Counting the levels of BHe⁶⁺ under −8/9 at R = 6

An electron in ℝ³ has H = −½Δ − 5/r_A − 2/r_B in atomic units, with A and B fixed 6 apart. How many states, not counting spin, lie below E = −8/9?

Intervals for energies are rounded outwards (lower ends down, upper ends up). The percentage comes from the printed numbers.

The united atom, of charge 7, has n < 21/4 there, or 1 + 4 + 9 + 16 + 25 = 55 states. The classical phase space holds 37.8. None of this is a proof.

With ξ = (r_A+r_B)/6, η = (r_B−r_A)/6 and axial angular momentum ±m, 2r_Ar_B(H + 8/9) splits into
X = −∂(ξ²−1)∂ + m²/(ξ²−1) + 16(ξ²−1) − 42ξ and Y = −∂(1−η²)∂ + m²/(1−η²) + 16(1−η²) − 18η.
Its positive prefactor keeps the number of negative directions, so each pair of eigenvalues with αᵢ + βⱼ < 0 is one level under −8/9, whose united-atom name has l = j+m and n = i+l+1. On Laguerre and Legendre series X and Y are diagonal plus squares. Dropping all squares gives αᵢ ≥ 8(2i+m+1) − m²/4 − 64.3125 and βⱼ ≥ l(l+1) − 18. Keeping the squares among the first N and L coefficients raises these floors, and setting the other coefficients to zero gives ceilings. That brackets the number of levels at each m:
N | L | m=0 | m=1 | m=2 | m=3 | m≥4 | states | time
0 | 0 | 0–32 | 0–22 | 0–15 | 0–9 | 0–6 | 0–136 | 1 ms
2 | 3 | 6–27 | 5–18 | 3–9 | 1–4 | 0–1 | 24–91 | 10 ms
3 | 5 | 11–21 | 7–11 | 4 | 1 | 0 | 35–53 | 10 ms
4 | 7 | 12–16 | 7 | 4 | 1 | 0 | 36–40 | 20 ms
5 | 9 | 13 | 7 | 4 | 1 | 0 | 37 | 20 ms

Here are the eigenvalues, each certified to a unit in its last place, and the last β with which each α has a negative sum. All of them grow with m, so the first empty m ends the list.
m = 0: α = −40.13, −29.82, −14.82, 3.61, 24.85, …; β = −8.84, 7.82, 19.41, 22.73, 30.02, 39.38, 51.01, …. −40.13 pairs up to 39.38 (1sσ to 6hσ); −29.82 pairs up to 22.73 (2sσ to 5fσ); −14.82 pairs up to 7.82 (3sσ, 4pσ); 3.61 pairs up to −8.84 (4sσ).
m = 1: α = −36.8, −23.4, −6.5, 13.4, …; β = 0.5, 15.2, 24.0, 30.2, 39.6, …. −36.8 pairs up to 30.2 (2pπ to 5gπ); −23.4 pairs up to 15.2 (3pπ, 4dπ); −6.5 pairs up to 0.5 (4pπ).
m = 2: α = −32.7, −17.1, 1.6, …; β = 10.0, 22.7, 31.1, 40.1, …. −32.7 pairs up to 31.1 (3dδ to 5gδ); −17.1 pairs up to 10.0 (4dδ).
m = 3: α = −28.3, −10.6, …; β = 19.9, 31.3, …. −28.3 pairs up to 19.9 (4fφ).
m = 4: α = −23.5, …; β = 30.4, …. No sum is negative.
That makes exactly 13 + 2×(7 + 4 + 1) = 37 states.

Compared with the united atom, 6hσ has sunk below −8/9 while 5sσ, 5pσ, 5pπ, 5dσ, 5dπ, 5dδ, 5fπ, 5fδ, 5fφ, 5gφ and 5gγ have risen above −8/9. The last level in is 6hσ, in [−0.9236, −0.9235], and the first out is 6gσ, in [−0.8833, −0.8832]. Phase space was 2.2% too high.

At R = 3, X's last terms become 4(ξ²−1) − 21ξ, and Y's 4(1−η²) − 9η.
m = 0: α = −26.9, −20.1, −12.6, −2.2, 10.5, …; β = −3.9, 4.9, 9.8, 14.8, 22.5, 32.3, …. −26.9 pairs up to 22.5 (1sσ to 5gσ); −20.1 pairs up to 14.8 (2sσ to 5fσ); −12.6 pairs up to 9.8 (3sσ to 5dσ); −2.2 pairs up to −3.9 (4sσ).
m = 1: α = −26.5, −18.0, −8.4, 3.4, …; β = 1.4, 8.9, 14.8, 22.5, 32.4, …. −26.5 pairs up to 22.5 (2pπ to 5gπ); −18.0 pairs up to 14.8 (3pπ to 5fπ); −8.4 pairs up to 1.4 (4pπ).
m = 2: α = −25.6, −15.5, −4.3, …; β = 7.3, 14.7, 22.6, 32.5, …. −25.6 pairs up to 22.6 (3dδ to 5gδ); −15.5 pairs up to 14.7 (4dδ, 5fδ).
m = 3: α = −24.3, −12.9, …; β = 14.3, 22.8, 32.7, …. −24.3 pairs up to 22.8 (4fφ, 5gφ).
m = 4: α = −22.73, …; β = 22.83, …. No sum is negative.
That makes exactly 13 + 2×(8 + 5 + 2) = 43 states. From R = 6, the list gains 5gφ, 5fδ, 5fπ and 5dσ but loses 6hσ.

At R = 12, X's last terms become 64(ξ²−1) − 84ξ, and Y's 64(1−η²) − 36η.
m = 0: α = −73.0, −47.5, −17.2, 16.9, 54.4, …; β = −18.8, 13.8, 42.0, 48.3, 63.9, 68.9, 80.0, …. −73.0 pairs up to 68.9 (1sσ to 6hσ); −47.5 pairs up to 42.0 (2sσ to 4dσ); −17.2 pairs up to 13.8 (3sσ, 4pσ); 16.9 pairs up to −18.8 (4sσ).
m = 1: α = −61.5, −33.4, −1.1, 34.8, …; β = −1.5, 29.1, 54.7, 60.0, 71.9, …. −61.5 pairs up to 60.0 (2pπ to 5gπ); −33.4 pairs up to 29.1 (3pπ, 4dπ); −1.1 pairs up to −1.5 (4pπ).
m = 2: α = −49.7, −19.3, 15.0, …; β = 15.8, 44.3, 66.7, …. −49.7 pairs up to 44.3 (3dδ, 4fδ); −19.3 pairs up to 15.8 (4dδ).
m = 3: α = −37.7, −5.1, …; β = 33.3, 59.5, …. −37.7 pairs up to 33.3 (4fφ).
m = 4: α = −25.4, …; β = 51.0, …. No sum is negative.
That makes exactly 12 + 2×(7 + 3 + 1) = 34 states. From R = 6, the list loses 5gδ and 5fσ.